The one-dimensional soft-Coulomb model of [He–H–He]⁺

Four electrons on a continuous line repel by w(r) = 1/√(r² + 1), in atomic units. Fixed nuclei of charges 2, 1 and 2 at x = −2.25, 0.25 and 2.25 attract each with v(x) = −2/√((x + 2.25)² + 1) − 1/√((x − 0.25)² + 1) − 2/√((x − 2.25)² + 1). E is the lowest triplet. Nuclear repulsion is not included.

Bounds, including those on v and orbital energies, are rounded outwards (lower ones down, upper ones up). Gaps come from the printed numbers.

Cutting the line at ±12 with Neumann conditions can only lower E, and v ≥ −0.429 outside. With one, two, three or four electrons out there, their repulsion dropped and the rest bounded as below, the energy is at least −6.171 − 0.429 = −6.600, −4.656 − 2 × 0.429 = −5.514, −2.568 − 3 × 0.429 = −3.855 or −4 × 0.429 = −1.716. So a lower bound for |x| < 12 holds on the whole line, up to −6.600.

At the nuclei, v(−2.25) = −2 − 1/√7.25 − 2/√21.25 = −2.805, v(0.25) = −2/√7.25 − 1 − 2/√5 = −2.637 and v(2.25) = −2/√21.25 − 1/√5 − 2 = −2.881. Inside the cuts, orbitals 1 to 5 have energies of at least −2.568, −2.357, −1.941, −1.465, −1.130. Dropping w gives E ≥ −2 × 2.568 − 2.357 − 1.941 = −9.434.

A preliminary trial state gives E ≤ −6.87. Bazley's inequality w ≥ P[P(w + c)⁻¹P]⁻¹P − c holds for any projection P and shift c > 0. If P keeps the orbital products with energy under the cutoff −6.87 + 6c, all others stay at or above −6.87, and a finite matrix gives the bound. Projected singly, the pairs in the orbitals (1,1,2,3), even or odd under exchange, would trade means for harmonic means:
pair | number | ⟨w⟩ | 1/⟨1/(w + 0.02)⟩ − 0.02
(1,1) even | 1 | 0.613 | 0.502
(1,2) odd | 1.5 | 0.480 − 0.147 ≈ 0.333 | 0.295
(1,2) even | 0.5 | 0.480 + 0.147 ≈ 0.627 | 0.506
(1,3) odd | 1.5 | 0.512 − 0.095 ≈ 0.417 | 0.366
(1,3) even | 0.5 | 0.512 + 0.095 ≈ 0.607 | 0.429
(2,3) odd | 1 | 0.474 − 0.104 ≈ 0.370 | 0.290
First order is about −9.434 + 0.613 + 1.5 × 0.333 + 0.5 × 0.627 + 1.5 × 0.417 + 0.5 × 0.607 + 0.370 ≈ −6.709. The cutoff −6.75 keeps 138 triplets and gives −6.894. The best trial state's main configurations in the first eight orbitals have these uncertified weights.
orbitals | energy | in that matrix's lowest state | in the best trial state
(1,1,2,3) | −2 × 2.568 − 2.357 − 1.941 = −9.434 | 0.8010 | 0.7955
(1,1,2,5) | −2 × 2.568 − 2.357 − 1.130 = −8.623 | 0.0793 | 0.0818
(1,1,3,4) | −2 × 2.568 − 1.941 − 1.465 = −8.542 | 0.0418 | 0.0437
(1,2,2,4) | −2.568 − 2 × 2.357 − 1.465 = −8.747 | 0.0244 | 0.0242
(1,2,3,3) | −2.568 − 2.357 − 2 × 1.941 = −8.807 | 0.0239 | 0.0222
(1,2,3,4) | −2.568 − 2.357 − 1.941 − 1.465 = −8.331 | 0.0077 | 0.0080
(1,1,2,4) | −2 × 2.568 − 2.357 − 1.465 = −8.958 | 0.0080 | 0.0075
all others | – | 0.0139 | 0.0171

Rayleigh–Ritz with walls at ±12 gives upper bounds, and gaps are relative to w's effect, 2.56.
c | cutoff | Neumann states | lower | upper | gap | time
0.02 | −6.75 | 138 | −6.894 | −6.873 | 0.82% | 0.28 s
0.15 | −5.97 | 351 | −6.8842 | −6.8762 | 0.31% | 0.53 s
0.3 | −5.07 | 879 | −6.8804 | −6.8769 | 0.14% | 1.6 s
So −6.8804 ≤ E ≤ −6.8769. The trial state has ⟨Σw⟩ ≈ 2.38 and largest natural occupations 1.957, 1.025, 0.973, 0.038, with 1.36, 1.13 and 1.51 electrons nearest to x = −2.25, 0.25 and 2.25.

Moving the three nuclei gives:
spacings | nuclear repulsion | that plus E
1.5, 1 | 2w(1) + 2w(1.5) + 4w(2.5) = 4.0092 | [−3.9669, −3.9618]
2, 1.5 | 2w(1.5) + 2w(2) + 4w(3.5) = 3.1027 | [−4.2655, −4.2587]
2.5, 2 | 2w(2) + 2w(2.5) + 4w(4.5) = 2.50493 | [−4.3755, −4.3719]
3, 2.5 | 2w(2.5) + 2w(3) + 4w(5.5) = 2.0908 | [−4.4145, −4.4090]
4, 3.5 | 2w(3.5) + 2w(4) + 4w(7.5) = 1.5632 | [−4.4219, −4.4146]
The total falls at each step outwards.